Free energy of the spin-½ Ising ferromagnet in a tilted field on the maple-leaf lattice with two types of bond at T = 5

The infinite maple-leaf lattice has sites A to F in each cell (x,y). With a bare letter meaning cell 0, the bonds of type 1 are the translates of A–B, A–C, A–F(0,−1), B–C, B–E(−1,0), C–D, D–E, D–F and E–F; those of type 2 are the translates of A–D, A–E(0,−1), B–D(−1,0), B–F(0,−1), C–E(−1,0) and C–F. Each site has Pauli matrices X, Y, Z, and H is the sum of −ZᵢZⱼ over bonds of type 1, −2 ZᵢZⱼ over bonds of type 2 and −2 Xᵢ − Zᵢ over sites. Bound f = −T ln tr e^(−H/T) per site.

Bounds are rounded outwards (lower ones down, upper ones up). Gaps and their scale Δ come from the printed numbers, and Δ is rounded up.

Cover the lattice with copies of a tile of N sites. The product of their Gibbs states gives Nf ≤ −T ln tr e^(−H_tile/T) + ⟨cut bonds⟩ (Gibbs–Bogoliubov).

The tile 1 = E(0,−1), 2 = C(1,−1), 3 = F(1,−1), 4 = A, 5 = D, 6 = B(1,0) has the trace e^(4.09) + e^(2.61) + 2e^(2.43) + 2e^(2.10) + e^(1.99) + … ≈ 198.18, and the cut bonds add −1.2901, so f ≤ −4.6226.

Now order the sites by y, then x, then letter. Give each a shield, a few earlier sites, and let h be its bonds to earlier sites plus its field. By strong subadditivity, f is at least the mean over sites of ⟨h⟩ − T[S(site and shield) − S(shield)]. Each term alone is at least −T ln λmax(R), where R is e^(−h/T) traced over the site.
A has the earlier neighbours F(0,−1), E(0,−1), and R has eigenvalues 2.162, 2.329 (×2), 2.855. Its shield then grows by E(−1,0).
B has the earlier neighbours A, E(−1,0), D(−1,0), F(0,−1), and R has eigenvalues 2.203 (×7), 2.543 (×5), 3.277 (×3), 4.522.
C has the earlier neighbours B, A, E(−1,0), and R has eigenvalues 2.203 (×4), 2.543 (×3), 3.277.
D has the earlier neighbours C, A, and R has eigenvalues 2.162, 2.329 (×2), 2.855. Its shield then grows by F(1,−1).
E has the earlier neighbour D, and R has eigenvalues 2.162, 2.329. Its shield then grows by F(1,−1), C.
F has the earlier neighbours E, D, C, and R has eigenvalues 2.203 (×4), 2.543 (×3), 3.277.
So −(5/6) ln(2.855 × 4.522 × 3.277 × 2.855 × 2.329 × 3.277) gives f ≥ −5.69. The Markov entropy decomposition instead minimizes that mean over density matrices that agree wherever their images under H's symmetries overlap, with shields grown to k sites. Its gap to the best tiling's f ≤ −4.6226 is given relative to Δ = 1.59, the most that the best lower bound lets f lie below −T ln 2.
k | unknown averages | f ≥ | gap/Δ | time
1 | 550 | −5.0875 | 29% | 2 s
2 | 550 | −5.0858 | 29% | 2 s
3 | 771 | −5.0490 | 27% | 2 s

These are some uncertified averages in the density matrices that attain those bounds.
average | k = 1 | k = 2 | k = 3
⟨ZZ⟩ on A, B | 0.662 | 0.665 | 0.673
⟨ZZ⟩ on A, F(0,−1) | 0.662 | 0.661 | 0.665
⟨ZZ⟩ on A, D | 0.683 | 0.683 | 0.697
⟨X⟩ on A | 0.259 | 0.259 | 0.258
⟨Z⟩ on A | 0.712 | 0.715 | 0.763
⟨ZZ⟩ on A, E(−1,0) | 0.883 | 0.893 | 0.643
⟨ZZ⟩ on A, D(−1,0) | 0.709 | 0.683 | 0.882
⟨ZZ⟩ on E(−1,0), F(0,−1) | 0.704 | 0.655 | 0.639
⟨ZZ⟩ on D(−1,0), F(0,−1) | 0.889 | 0.921 | 0.693

With translations as the only lattice symmetry, k = 1 gives −5.1303. For comparison, the high-temperature series −T ln 2 − (21/4)T⁻¹ − (35/6)T⁻² − (97/8)T⁻³ is no bound. It is set beside the bounds on f here.
T | k = 1 ≥ | tiles ≤ | series
20 | −14.186 | −14.097 | −14.142
10 | −7.628 | −7.428 | −7.527
5 | −5.088 | −4.622 | −4.846
5/2 | −4.756 | −4.406 | −5.542
5/4 | −4.751 | −4.636 | −15.008